Building Bazley's bound for ¹A₁ and ³B₂ in two electrons on three charges 1/2 (isosceles triangle with apex angle 120°, R = 2.5 bohr)

Two electrons move in the continuum around fixed point charges: X(1) and X(3) are each a distance R from X(2), at an angle of 120°, where R = 2.5. In atomic units Ĥ = h₁ + h₂ + 1/r₁₂, with h = −∇²/2 − (1/2)/r_X(1) − (1/2)/r_X(2) − (1/2)/r_X(3). Energies omit the Coulomb energy among the centres, 2·(1/4)/2.5 + (1/4)/4.33 ≈ 0.258. The point group is C2v, with X(1) at (0, 2.17, −0.42), X(2) at (0, 0, 0.83) and X(3) at (0, −2.17, −0.42). In each of the sectors ¹A₁ (totally symmetric) and ³B₂ (transforming like y), the levels are E₀ ≤ E₁ ≤ …, with each multiplet counted once. Which configurations carry the lower bound on E₀?

Bounds are rounded outwards (lower ones down, upper ones up). Gaps and percentages come from the printed numbers.

The states of h below −0.054 are counted by the eigenvalues above 1 of its Birman–Schwinger kernel. Expanding that in 1518 Sturmians, with a bound on the rest, shows that eigenvalue number 31 is at most 0.95, so there are only 30: 13×a₁ + 7×b₂ + 7×b₁ + 3×a₂. Gaussian orbitals |i⟩ approximate those, and 5×a₁ + 2×b₂ + a₂ + 2×b₁ more, marked °, allow for correlation. Bounds on their residuals prove h ≥ Σ eᵢ|i⟩⟨i| − 0.054(1 − P), where P projects on all 40. These are the main ones used below, with their radius about the centre of charge, their mean inverse distance from each kind of centre (which shows where they sit) and their e:

orbital | √⟨r²⟩ | ⟨1/r_X(1)⟩ | ⟨1/r_X(2)⟩ | e
1a₁ | 2.42 | 0.44 | 0.61 | −0.5112
1b₂ | 3.56 | 0.44 | 0.34 | −0.3236
2a₁ | 4.31 | 0.28 | 0.34 | −0.2408
1b₁ | 4.67 | 0.24 | 0.27 | −0.2223
3a₁ | 6.4 | 0.20 | 0.25 | −0.1863
4a₁ | 6.7 | 0.21 | 0.19 | −0.1404
2b₂ | 8.2 | 0.17 | 0.16 | −0.1314
3b₂ | 7.9 | 0.17 | 0.16 | −0.1274
4b₂ | 15 | 0.10 | 0.09 | −0.0726
9b₂° | 7.4 | 0.38 | 0.33 | −0.0096
17a₁° | 8.8 | 0.28 | 0.41 | 0.0060

Without repulsion a configuration has its bare energy, the sum of its e. A state with an electron outside P is only known to lie above −0.5112 − 0.054 = −0.5652, a ceiling on every bound from these orbitals. Bazley's projection restores part of the repulsion: by Cauchy–Schwarz, 1/r₁₂ is at least the operator that is (Q r₁₂ Q)⁻¹ on a set Q of configurations and 0 elsewhere, so that replacement lowers every level. A bound is set either by an eigenvalue of the matrix inside Q or by something left outside. Q starts from the lowest configuration. Each later step adds the lowest one outside if that holds the bound down, and otherwise the one that gains most at that step. The first few give a certificate: with their bare energies D on a diagonal and a rounded matrix M ≥ Q r₁₂ Q, completing squares in D + M⁻¹ − x leaves as many negative ones as there are eigenvalues below x. That is done with the exact M⁻¹ and shown rounded, without terms under 0.0005, and rounding M and x can leave it a little below the table's row for the same configurations. The conclusions use each table's last row, and not these short certificates.

¹A₁ has 18·19/2 (a₁⊗a₁) + 9·10/2 (b₂⊗b₂) + 9·10/2 (b₁⊗b₁) + 4·5/2 (a₂⊗a₂) = 271 configurations. From above, 256 correlated Gaussians give −0.6839, which leaves 0.3385 to recover from bare (1a₁)².

added to Q | its bare energy | bound set by | E₀ ≥ | recovered
(1a₁)² | −0.5112 − 0.5112 = −1.0224 | 1a₁ 2a₁ | −0.7520 | 79.9%
1a₁ 2a₁ | −0.5112 − 0.2408 = −0.7520 | Q's matrix | −0.7008 | 95.0%
(1b₂)² | −0.3236 − 0.3236 = −0.6472 | Q's matrix | −0.6990 | 95.5%
1a₁ 17a₁° | −0.5112 + 0.0060 = −0.5052 | 1a₁ 3a₁ | −0.6975 | 96.0%
1a₁ 3a₁ | −0.5112 − 0.1863 = −0.6975 | Q's matrix | −0.6974 | 96.0%
(2a₁)² | −0.2408 − 0.2408 = −0.4816 | Q's matrix | −0.6963 | 96.3%
(1b₁)² | −0.2223 − 0.2223 = −0.4446 | Q's matrix | −0.6955 | 96.6%
all 271 |  | Q's matrix | −0.6890 | 98.5%

For the first three, with x = −0.702:

rows of M | rows of M⁻¹, to four decimals | diagonal of D + M⁻¹ − x
3.12  −0.27  −0.64 | 0.3314  0.0174  0.0455 | 0.0110
−0.27  4.20  0.36 | 0.0174  0.2406  −0.0167 | 0.1906
−0.64  0.36  4.52 | 0.0455  −0.0167  0.2290 | 0.2838

The quadratic form is about 0.284(v₃ + 0.160v₁ − 0.059v₂)² + 0.190(v₂ + 0.106v₁)² + 0.0015v₁². Outside Q nothing is below 1a₁ 3a₁ at −0.6975, so E₀ ≥ −0.702, against the table's −0.6990.

³B₂ has 18·9 (a₁⊗b₂) + 9·4 (b₁⊗a₂) = 198 configurations. From above, 256 correlated Gaussians give −0.6080, which leaves 0.2268 to recover from bare 1a₁ 1b₂.

added to Q | its bare energy | bound set by | E₀ ≥ | recovered
1a₁ 1b₂ | −0.5112 − 0.3236 = −0.8348 | 1a₁ 2b₂ | −0.6426 | 84.7%
1a₁ 2b₂ | −0.5112 − 0.1314 = −0.6426 | 1a₁ 3b₂ | −0.6386 | 86.5%
1a₁ 3b₂ | −0.5112 − 0.1274 = −0.6386 | Q's matrix | −0.6178 | 95.7%
1b₂ 3a₁ | −0.3236 − 0.1863 = −0.5099 | Q's matrix | −0.6155 | 96.7%
1b₂ 4a₁ | −0.3236 − 0.1404 = −0.4640 | Q's matrix | −0.6148 | 97.0%
1b₂ 17a₁° | −0.3236 + 0.0060 = −0.3176 | Q's matrix | −0.6143 | 97.2%
1a₁ 9b₂° | −0.5112 − 0.0096 = −0.5208 | Q's matrix | −0.6138 | 97.4%
all 198 |  | Q's matrix | −0.6097 | 99.3%

For the first four, with x = −0.617:

rows of M | rows of M⁻¹, to four decimals | diagonal of D + M⁻¹ − x
4.60  −0.60  0.45  −0.90 | 0.2255  0.0139  −0.0108  0.0268 | 0.0077
−0.60  7.98  −0.72  0.62 | 0.0139  0.1280  0.0107  −0.0089 | 0.1024
0.45  −0.72  7.78  −0.27 | −0.0108  0.0107  0.1302  0.0026 | 0.1086
−0.90  0.62  −0.27  7.15 | 0.0268  −0.0089  0.0026  0.1441 | 0.2512

The quadratic form is about 0.251(v₄ + 0.107v₁ − 0.036v₂ + 0.010v₃)² + 0.109(v₃ − 0.102v₁ + 0.100v₂)² + 0.101(v₂ + 0.158v₁)² + 0.0012v₁². Outside Q nothing is below 1a₁ 4b₂ at −0.5838, so E₀ ≥ −0.617, against the table's −0.6155.

Taking out of the full Q every configuration with an orbital of one symmetry lowers the bounds by:

orbitals | ¹A₁ | ³B₂
a₁ | 0.3334 (to bare (1a₁)²) | 0.2251 (to bare 1a₁ 1b₂)
b₂ | 0.0025 | 0.2251 (to bare 1a₁ 1b₂)
b₁ | 0.0026 | 0.0007
a₂ | 0.0001 | 0.0007

The full bounds took 24 s. In the vector that attains each (uncertified), the slack comes from the projected repulsion and from replacing h by e. Those two parts reach from the unrounded bound up to that vector's own true energy, and so need not add up to the gap to the Gaussians' upper bound. That gap is also given relative to the ionization energy (the ion's ground energy, from a separate trial function, less this level's upper bound: −0.511 + 0.683 = 0.172 for ¹A₁, −0.511 + 0.608 = 0.097 for ³B₂).

sector | leading weights | true − projected repulsion | ⟨h₁ + h₂⟩ − bare | gap
¹A₁ | (1a₁)² 0.842, 1a₁ 3a₁ 0.088, (1b₂)² 0.034 | 0.2820 − 0.2762 = 0.0058 | 0.0012 | 0.0051 (3.0%)
³B₂ | 1a₁ 1b₂ 0.910, 1a₁ 2b₂ 0.035, 1a₁ 3b₂ 0.019 | 0.2033 − 0.2022 = 0.0011 | 0.0011 | 0.0017 (1.8%)